A four-state model of the dipole moment μ_z of GaBr, bounded by hand

GaBr has a bond of 2.40 Å, with z pointing from Ga to Br. Take the Coulomb Hamiltonian Ĥ of 8 electrons (58 more are frozen) in 7 orbitals: 14σ² 7π⁴ 15σ² of Hartree–Fock (RHF) in cc-pVTZ, and the span of their 3 most occupied MP2 natural virtuals. A is the dipole moment μ_z, Σqz over all charges q, about the centre of nuclear charge (in D).

Keep only the RHF determinant Φ and the normalized parts 7π² → 8π² of ĤΦ, 15σ → 16σ of AΦ and 14σ 7π → 8π 16σ of ĤΦ. In that order, rounding defines a finite model. With rows separated by semicolons, the energy above Φ's, in 0.01 Eh, is
H = [0, 10, 0, 11; 10, 100, 0, 11; 0, 0, 50, 6; 11, 11, 6, 114],
and A = −2.782 + 0.1B, with
B = [0, 0, 63, 0; 0, 118, 0, 0; 63, 0, −52, 0; 0, 0, 0, 53].
Enclose ⟨B⟩ in the lowest eigenvector ψ of H, whose eigenvalue is E₀. Bounds are rounded outwards.

The bounds on s² and 2sΔ, and the second proof's energy U, are rounded up before they are used. Widths and the percentage come from the printed numbers.

Without its first row and column, H has Gershgorin discs that start at 100 − 11 = 89, 50 − 6 = 44 and 114 − 11 − 6 = 97. By interlacing, its second eigenvalue is at least β = 44. The discs of B give −115 ≤ B ≤ 118. A trial vector with mean energy U and variance σ² is within an angle of ψ whose sine s obeys s² ≤ σ²/(σ² + (β − U)²). If B has mean b and variance Δ² in it, splitting ψ along and across it gives b − 2sΔ − s²(b + 115) ≤ ⟨B⟩ ≤ b + 2sΔ + s²(118 − b).

Φ itself has U = b = 0, σ² = 10² + 11² = 221 and Δ² = 63² = 3969. So s² ≤ 221/(221 + 44²) ≈ 0.103, 2sΔ ≤ 40.5, and ⟨B⟩ lies in [−53, 53].

First-order perturbation theory gives (1, −10/100, 0/50, −11/114), and 20 times that rounds to v = (20, −2, 0, −2). Then v·v = 408, Hv = (−42, −22, −12, −30) and Bv = (0, −236, 1260, −106), so U = −736/408 ≈ −1.80392, σ² = 3292/408 − U² ≈ 4.8145, b = 684/408 ≈ 1.676 and Δ² = 1654532/408 − b² ≈ 4052. So s² ≤ 4.8145/(4.8145 + 45.804²) ≈ 0.00229, 2sΔ ≤ 6.10, and ⟨B⟩ lies in [−5, 9].

Correcting each entry but the first by its residual over H_ii − U gives (20, −2 + 25.6/101.8, 12/51.8, −2 + 33.6/115.8), and 5 times that rounds to v = (100, −9, 1, −9). Then v·v = 10163, Hv = (−189, 1, −4, −19) and Bv = (63, −1062, 6248, −477), so U = −18742/10163 ≈ −1.844141, σ² = 36099/10163 − U² ≈ 0.15115, b = 26399/10163 ≈ 2.598 and Δ² = 40396846/10163 − b² ≈ 3968. So s² ≤ 0.15115/(0.15115 + 45.844²) ≈ 7.20×10⁻⁵, 2sΔ ≤ 1.07, and ⟨B⟩ lies in [1.5, 3.7].

A second proof needs no gap. If H + λB − L is positive, its mean in ψ gives λ⟨B⟩ ≥ L − E₀ ≥ L − U, with U = −1.8441 from the last v. Each L is just under the lowest eigenvalue of H + λB, found numerically, at the best of 12 round λ of each sign. For λ = 0.005 and L = −1.8346 that matrix is [1.8346, 10, 0.315, 11; 10, 102.4246, 0, 11; 0.315, 0, 51.5746, 6; 11, 11, 6, 116.0996]. Eliminating from the last row up, exactly but shown rounded, leaves [0.79239, 8.95779, −0.25348; 8.95779, 101.38239, −0.56848; −0.25348, −0.56848, 51.26452], then [0.79114, 8.95498; 8.95498, 101.37609], and finally 0.79114 − 8.95498²/101.37609 ≈ 0.0001. All pivots are positive, so ⟨B⟩ ≥ (−1.8346 + 1.8441)/0.005 = 1.9.

For λ = −0.005 and L = −1.8601 that matrix is [1.8601, 10, −0.315, 11; 10, 101.2701, 0, 11; −0.315, 0, 52.1201, 6; 11, 11, 6, 115.5951]. Eliminating from the last row up, exactly but shown rounded, leaves [0.81334, 8.95324, −0.88596; 8.95324, 100.22334, −0.57096; −0.88596, −0.57096, 51.80867], then [0.79819, 8.94348; 8.94348, 100.21705], and finally 0.79819 − 8.94348²/100.21705 ≈ 7×10⁻⁵. All pivots are positive, so ⟨B⟩ ≤ (−1.8601 + 1.8441)/(−0.005) = 3.2.

The second proof's interval is 1.7 times narrower than the first proof's best. Together they put ⟨B⟩ in [1.9, 3.2], and this model's ⟨A⟩ in [−2.592, −2.462] D. Diagonalization (uncertified) gives E₀ = −1.8454, a second eigenvalue of 49.4 against β = 44, and ⟨B⟩ = 2.556, of whose size the width is 51%. With all ¹A₁ states of these orbitals, ⟨A⟩ would be −2.43; the bounds cover neither the truncation nor the rounding.